Be³⁺ in a spherical cavity: hypervirial bounds

In atomic units, H = −½∇² − 4/r acts in the 3D continuum region r < 0.5, with ψ = 0 at r = 0.5. Use moments of the density to locate E, the second level with ℓ = 0, and its force on the wall at r = R = 0.5, meaning −∂E/∂R at fixed potential. Levels are counted within that sector.

Bounds, including intermediate ones, are rounded outwards (lower ones down, upper ones up). Gaps come from the printed numbers.

With r = ½x and e = ½E, u = r × (radial function) obeys −u″ + Qu = eu, where Q = −4/x. Let ∫u² dx = 1 and w = u′(1)². For g(0) = 0, the commutator with g∂ + ∂g gives ⟨Dg⟩ = g(1)w, where Dg = ½g‴ + 2(e − Q)g′ − Q′g. So
  g = x: w = 2e + 4⟨1/x⟩
  g = x²: w = 4e⟨x⟩ + 12
  g = x³: w = 6e⟨x²⟩ + 3 + 20⟨x⟩
  g = x⁴: w = 8e⟨x³⟩ + 12⟨x⟩ + 28⟨x²⟩
  g = x⁵: w = 10e⟨x⁴⟩ + 30⟨x²⟩ + 36⟨x³⟩
  g = x⁶: w = 12e⟨x⁵⟩ + 60⟨x³⟩ + 44⟨x⁴⟩
  g = x⁷: w = 14e⟨x⁶⟩ + 105⟨x⁴⟩ + 52⟨x⁵⟩
  g = x⁸: w = 16e⟨x⁷⟩ + 168⟨x⁵⟩ + 60⟨x⁶⟩
If Dg > 0 inside and g(1) ≤ 0, the two sides have opposite signs, so no level has that e. Dg is linear in e, so checking two energies excludes all between. The windows below are placed knowing the levels, from local-energy bounds.

g = −3x² + 15x³ − 26x⁴ + 19x⁵ − 5x⁶ has g(1) = 0 and
  x·Dg = e(−12x² + 90x³ − 208x⁴ + 190x⁵ − 60x⁶) + 9x − 12x² − 158x³ + 384x⁴ − 220x⁵.
At e = 6 that is 9x − 84x² + 382x³ − 864x⁴ + 920x⁵ − 360x⁶, which stays above 0.67x on 0 < x < 1, coming closest near x = 0.56.
At e = 11 that is 9x − 144x² + 832x³ − 1904x⁴ + 1870x⁵ − 660x⁶, which stays above 0.58x on 0 < x < 1, coming closest near x = 0.15.
This excludes 6 ≤ e ≤ 11.

g = x − 11x² − 20x³ + 303x⁴ − 810x⁵ + 955x⁶ − 534x⁷ + 116x⁸ has g(1) = 0 and
  x·Dg = e(2x − 44x² − 120x³ + 2424x⁴ − 8100x⁵ + 11460x⁶ − 7476x⁷ + 1856x⁸) + 4 − 192x + 3236x² − 15816x³ + 28140x⁴ − 14050x⁵ − 8280x⁶ + 6960x⁷.
At e = 13 that is 4 − 166x + 2664x² − 17376x³ + 59652x⁴ − 119350x⁵ + 140700x⁶ − 90228x⁷ + 24128x⁸, which stays above 0.52 on 0 < x < 1, coming closest near x = 0.05.
At e = 21 that is 4 − 150x + 2312x² − 18336x³ + 79044x⁴ − 184150x⁵ + 232380x⁶ − 150036x⁷ + 38976x⁸, which stays above 0.057 on 0 < x < 1, coming closest near x = 0.13.
This excludes 13 ≤ e ≤ 21.

g = −9x² + 43x³ + 200x⁴ − 1866x⁵ + 5479x⁶ − 8235x⁷ + 6844x⁸ − 2998x⁹ + 542x¹⁰ has g(1) = 0 and
  x·Dg = e(−36x² + 258x³ + 1600x⁴ − 18660x⁵ + 65748x⁶ − 115290x⁷ + 109504x⁸ − 53964x⁹ + 10840x¹⁰) + 21x + 3260x² − 50380x³ + 261564x⁴ − 623599x⁵ + 721572x⁶ − 344856x⁷ − 8744x⁸ + 41192x⁹.
At e = 41 that is 21x + 1784x² − 39802x³ + 327164x⁴ − 1388659x⁵ + 3417240x⁶ − 5071746x⁷ + 4480920x⁸ − 2171332x⁹ + 444440x¹⁰, which stays above 0.38x on 0 < x < 1, coming closest near x = 0.76.
At e = 42 that is 21x + 1748x² − 39544x³ + 328764x⁴ − 1407319x⁵ + 3482988x⁶ − 5187036x⁷ + 4590424x⁸ − 2225296x⁹ + 455280x¹⁰, which stays above 0.82x on 0 < x < 1, coming closest near x = 0.77.
This excludes 41 ≤ e ≤ 42.

Local-energy bounds show that the second level is the only one between e = 21 and 41, with the next Δ ≈ 47.9 higher. For each degree of g, linear programs extend chains of excluded windows inwards from those two values until the steps become small, each aimed part of the way to the known level and checked exactly. On what is left, any g with g(1) = 1 puts w between the extremes of Dg.
degree | new windows | e ≥ | e ≤ | gap/Δ | w ≥ | w ≤ | seconds
4 | 0 | 21 | 41 | 0.42 | 54 | 109 | 0.06
6 | 0 | 21 | 41 | 0.42 | 54 | 100 | 0.09
8 | 4 | 24 | 41 | 0.35 | 61 | 98 | 0.2
10 | 7 | 25.6 | 34.0 | 0.18 | 64 | 84 | 0.3
12 | 17 | 26.3 | 28.2 | 0.040 | 65.7 | 70.0 | 0.7
14 | 11 | 26.4 | 27.5 | 0.023 | 65.9 | 68.3 | 0.6
16 | 11 | 26.48 | 27.16 | 0.014 | 66.0 | 67.7 | 0.8
The best of these give 52.9 ≤ E ≤ 54.4, and the force w/(2R³) = w/0.25 lies between 264.0 and 270.8.

The eigenfunction has e ≈ 26.62, ⟨1/x⟩ ≈ 3.293, ⟨x⟩ ≈ 0.5110 and ⟨x²⟩ ≈ 0.3330 (uncertified), so the first relation reads w ≈ 53.24 + 13.17 ≈ 66.4.